Ising frustrated two-leg ladder, with J₁, J₂, J₃, J₄, J₅, J₆ and h

Each cell of an infinite frustrated two-leg ladder has spins a and b, each ±1. A prime marks a spin of the previous cell, and a double prime one of the cell before that. The energy is the sum over cells of w = J₁ab + J₂(aa′ + bb′) + J₃(ab′ + ba′) + J₄(aa″ + bb″) + J₅(ab″ + ba″) + J₆(aba′ + abb′ + aa′b′ + ba′b′) − h(a + b). Bound the least energy per cell, E₀, over all sequences, for (J₁, J₂, J₃, J₄, J₅, J₆, h) = (3, −6, 2, 4, 1, 4, 17), (2, 1, −3, 2, −1, 1, 4) and (1, −2, −2, 2, 1, 1, 3).

Write a cell (a, b) as U = ++, X = +−, Y = −+ or D = −−. A sequence is a walk v → v′ on 16 states, the last two cells, and w(x) is the cost of appending x. For any function u, u(v′) − u(v) telescopes, so E₀ ≥ min [w + u(v′) − u(v)] over all steps. Any cycle's mean cost is an upper bound, and the best u reaches the minimum mean cycle.

For (3, −6, 2, 4, 1, 4, 17), no step is cheaper than appending U to DX, so E₀ ≥ 3 − 8 − 2 − 8 − 34 = −49. Let fₖ(v) = min [w + fₖ₋₁(v′)], with f₀ = 0, be the least cost of k steps from v.

v | w(U) | w(X) | w(Y) | w(D) | f₁ | f₂ | f₃ | f₄
UU | −13 | −11 | −11 | 35 | −13 | −40 | −69 | −92
UX | −29 | −19 | 13 | 35 | −29 | −58 | −81 | −104
UY | −29 | 13 | −19 | 35 | −29 | −58 | −81 | −104
UD | −13 | 5 | 5 | 3 | −13 | −46 | −67 | −90
XU | −23 | −5 | −17 | 45 | −23 | −46 | −75 | −98
XX | −39 | −13 | 7 | 45 | −39 | −62 | −85 | −114
XY | −39 | 19 | −25 | 45 | −39 | −64 | −87 | −114
XD | −23 | 11 | −1 | 13 | −23 | −56 | −73 | −96
YU | −23 | −17 | −5 | 45 | −23 | −46 | −75 | −98
YX | −39 | −25 | 19 | 45 | −39 | −64 | −87 | −114
YY | −39 | 7 | −13 | 45 | −39 | −62 | −85 | −114
YD | −23 | −1 | 11 | 13 | −23 | −56 | −73 | −96
DU | −33 | −11 | −11 | 55 | −33 | −46 | −73 | −102
DX | −49 | −19 | 13 | 55 | −49 | −72 | −95 | −124
DY | −49 | 13 | −19 | 55 | −49 | −72 | −95 | −124
DD | −33 | 5 | 5 | 23 | −33 | −66 | −79 | −106

Cutting the walk into free pieces of k steps gives E₀ ≥ min fₖ/k = −49, −36, −95/3, −31. Karp's algorithm finds the cycle (UXXUYY), which gives E₀ ≤ −25, leaving gaps of 41%, 19%, 11%, 10%. Gaps are relative to the full range of the energy per cell, from the minimum to the maximum mean cycle, 58. Take u = min [fₖ + 25k] over k = 0 to 4. Then no excess Δ = w + u(v′) − u(v) + 25 is negative:

v | u | Δ(U) | Δ(X) | Δ(Y) | Δ(D)
UU | 0 | 12 | 6 | 6 | 60
UX | −8 | 4 | 0 | 32 | 62
UY | −8 | 4 | 32 | 0 | 62
UD | 0 | 4 | 6 | 6 | 12
XU | 0 | 2 | 12 | 0 | 70
XX | −14 | 0 | 12 | 32 | 78
XY | −14 | 0 | 44 | 0 | 78
XD | −6 | 0 | 18 | 6 | 28
YU | 0 | 2 | 0 | 12 | 70
YX | −14 | 0 | 0 | 44 | 78
YY | −14 | 0 | 32 | 12 | 78
YD | −6 | 0 | 6 | 18 | 28
DU | −8 | 0 | 14 | 14 | 88
DX | −24 | 0 | 16 | 48 | 98
DY | −24 | 0 | 48 | 16 | 98
DD | −16 | 0 | 22 | 22 | 48

Δ vanishes along YY → YU → UX → XX → XU → UY → YY, which repeats (UXXUYY), so E₀ = (2J₂ + 2J₅ − J₁ − 2J₃ − 2J₄ − 4J₆ − 2h)/3 = −25. No other cycle ties. A cheapest fault, …(UXXUYY) UXUYY (UXXUYY)…, pays 4 on UX → XU. Now vary J₂ alone. As E₀ is concave, certificates at the crossings and limits (not shown) prove the whole table.

a ground state | E₀ | range
(U) | 2J₂ − 1 | J₂ ≤ −16
(UUXX) | J₂ − 17 | −16 ≤ J₂ ≤ −12
(UXXUYY) | (2J₂ − 63)/3 | −12 ≤ J₂ ≤ −3
(UXUY) | −23 | −3 ≤ J₂ ≤ 7
(UXY) | (−55 − 2J₂)/3 | 7 ≤ J₂ ≤ 19
(XY) | 7 − 2J₂ | J₂ ≥ 19

For (2, 1, −3, 2, −1, 1, 4), no step is cheaper than appending Y to XX, so E₀ ≥ −2 − 2 − 6 − 4 − 2 = −16.

v | w(U) | w(X) | w(Y) | w(D) | f₁ | f₂ | f₃ | f₄
UU | −4 | −4 | −4 | 12 | −4 | −14 | −22 | −32
UX | −6 | 6 | −10 | 10 | −10 | −18 | −28 | −38
UY | −6 | −10 | 6 | 10 | −10 | −18 | −28 | −38
UD | 0 | 0 | 0 | 0 | 0 | −10 | −20 | −30
XU | −6 | 2 | −10 | 14 | −10 | −20 | −28 | −38
XX | −8 | 12 | −16 | 12 | −16 | −24 | −34 | −44
XY | −8 | −4 | 0 | 12 | −8 | −18 | −28 | −36
XD | −2 | 6 | −6 | 2 | −6 | −16 | −26 | −36
YU | −6 | −10 | 2 | 14 | −10 | −20 | −28 | −38
YX | −8 | 0 | −4 | 12 | −8 | −18 | −28 | −36
YY | −8 | −16 | 12 | 12 | −16 | −24 | −34 | −44
YD | −2 | −6 | 6 | 2 | −6 | −16 | −26 | −36
DU | −8 | −4 | −4 | 16 | −8 | −14 | −22 | −32
DX | −10 | 6 | −10 | 14 | −10 | −20 | −30 | −38
DY | −10 | −10 | 6 | 14 | −10 | −20 | −30 | −38
DD | −4 | 0 | 0 | 4 | −4 | −12 | −20 | −30

So E₀ ≥ min fₖ/k = −16, −12, −34/3, −11. Karp's algorithm finds the cycle (UXY), which gives E₀ ≤ −28/3, leaving gaps of 31%, 13%, 9.4%, 7.8%. Gaps are relative to the full range, 64/3. Take u = min [fₖ + (28/3)k] over k = 0 to 4. Then no excess Δ = w + u(v′) − u(v) + 28/3 is negative:

v | u | Δ(U) | Δ(X) | Δ(Y) | Δ(D)
UU | 0 | 16/3 | 14/3 | 14/3 | 64/3
UX | −2/3 | 8/3 | 28/3 | 0 | 20
UY | −2/3 | 8/3 | 0 | 28/3 | 20
UD | 0 | 28/3 | 22/3 | 22/3 | 28/3
XU | −4/3 | 14/3 | 12 | 0 | 74/3
XX | −20/3 | 20/3 | 64/3 | 0 | 28
XY | 0 | 0 | 16/3 | 8/3 | 64/3
XD | 0 | 22/3 | 40/3 | 4/3 | 34/3
YU | −4/3 | 14/3 | 0 | 12 | 74/3
YX | 0 | 0 | 8/3 | 16/3 | 64/3
YY | −20/3 | 20/3 | 0 | 64/3 | 28
YD | 0 | 22/3 | 4/3 | 40/3 | 34/3
DU | 0 | 4/3 | 14/3 | 14/3 | 76/3
DX | −2 | 0 | 32/3 | 4/3 | 76/3
DY | −2 | 0 | 4/3 | 32/3 | 76/3
DD | 0 | 16/3 | 22/3 | 22/3 | 40/3

Δ vanishes along XY → YU → UX → XY, which repeats (UXY), so E₀ = (2J₃ + 2J₅ − J₁ − 2J₂ − 2J₄ − 4J₆ − 2h)/3 = −28/3. The only other such cycle, (UYX), shares no state with it, so there is no residual entropy. Now vary J₆ alone.

a ground state | E₀ | range
(U) | 4J₆ − 8 | J₆ ≤ 0
(UXY) | (−24 − 4J₆)/3 | 0 ≤ J₆ ≤ 3
(UXUY) | −6 − 2J₆ | 3 ≤ J₆ ≤ 7
(D) | 8 − 4J₆ | J₆ ≥ 7

For (1, −2, −2, 2, 1, 1, 3), no step is cheaper than appending U to DU, so E₀ ≥ 1 − 4 − 4 − 4 − 2 + 4 − 6 = −15.

v | w(U) | w(X) | w(Y) | w(D) | f₁ | f₂ | f₃ | f₄
UU | −3 | −3 | −3 | 9 | −3 | −6 | −13 | −20
UX | −1 | −1 | −1 | 3 | −1 | −10 | −17 | −20
UY | −1 | −1 | −1 | 3 | −1 | −10 | −17 | −20
UD | 9 | 1 | 1 | −11 | −11 | −14 | −29 | −32
XU | −9 | −1 | −5 | 15 | −9 | −12 | −15 | −22
XX | −7 | 1 | −3 | 9 | −7 | −16 | −19 | −22
XY | −7 | 1 | −3 | 9 | −7 | −16 | −19 | −22
XD | 3 | 3 | −1 | −5 | −5 | −14 | −23 | −26
YU | −9 | −5 | −1 | 15 | −9 | −12 | −15 | −22
YX | −7 | −3 | 1 | 9 | −7 | −16 | −19 | −22
YY | −7 | −3 | 1 | 9 | −7 | −16 | −19 | −22
YD | 3 | −1 | 3 | −5 | −5 | −14 | −23 | −26
DU | −15 | −3 | −3 | 21 | −15 | −18 | −21 | −28
DX | −13 | −1 | −1 | 15 | −13 | −22 | −25 | −28
DY | −13 | −1 | −1 | 15 | −13 | −22 | −25 | −28
DD | −3 | 1 | 1 | 1 | −3 | −18 | −21 | −24

So E₀ ≥ min fₖ/k = −15, −11, −29/3, −8. Karp's algorithm finds the cycle (UUXX), which gives E₀ ≤ −5, leaving gaps of 50%, 30%, 23%, 15%. Gaps are relative to the full range, 20. Take u = min [fₖ + 5k] over k = 0 to 4. Then no excess Δ = w + u(v′) − u(v) + 5 is negative:

v | u | Δ(U) | Δ(X) | Δ(Y) | Δ(D)
UU | 0 | 2 | 0 | 0 | 0
UX | −2 | 2 | 0 | 0 | 2
UY | −2 | 2 | 0 | 0 | 2
UD | −14 | 18 | 8 | 8 | 0
XU | −4 | 0 | 6 | 2 | 10
XX | −6 | 0 | 6 | 2 | 12
XY | −6 | 0 | 6 | 2 | 12
XD | −8 | 6 | 4 | 0 | 0
YU | −4 | 0 | 2 | 6 | 10
YX | −6 | 0 | 2 | 6 | 12
YY | −6 | 0 | 2 | 6 | 12
YD | −8 | 6 | 0 | 4 | 0
DU | −10 | 0 | 10 | 10 | 22
DX | −12 | 0 | 10 | 10 | 24
DY | −12 | 0 | 10 | 10 | 24
DD | −8 | 0 | 2 | 2 | 6

Δ vanishes along XX → XU → UU → UX → XX, which repeats (UUXX), so E₀ = J₂ − h = −5. Other cycles, such as (UUDD), (UUXY), (UUYX) and (UUYY), have no excess either. In all, 16 steps on 12 states lie on such cycles. The largest eigenvalue of their adjacency matrix is the root 1.4953 of x⁴ − 5, whose logarithm, 0.402, is the residual entropy per cell. Now vary J₃ alone.

a ground state | E₀ | range
(U) | 1 + 2J₃ | J₃ ≤ −4
(UUXY) | J₃ − 3 | −4 ≤ J₃ ≤ −2
(UUXX) | −5 | −2 ≤ J₃ ≤ −1
(UXXUYY) | (−17 − 2J₃)/3 | −1 ≤ J₃ ≤ 2
(X) | −3 − 2J₃ | J₃ ≥ 2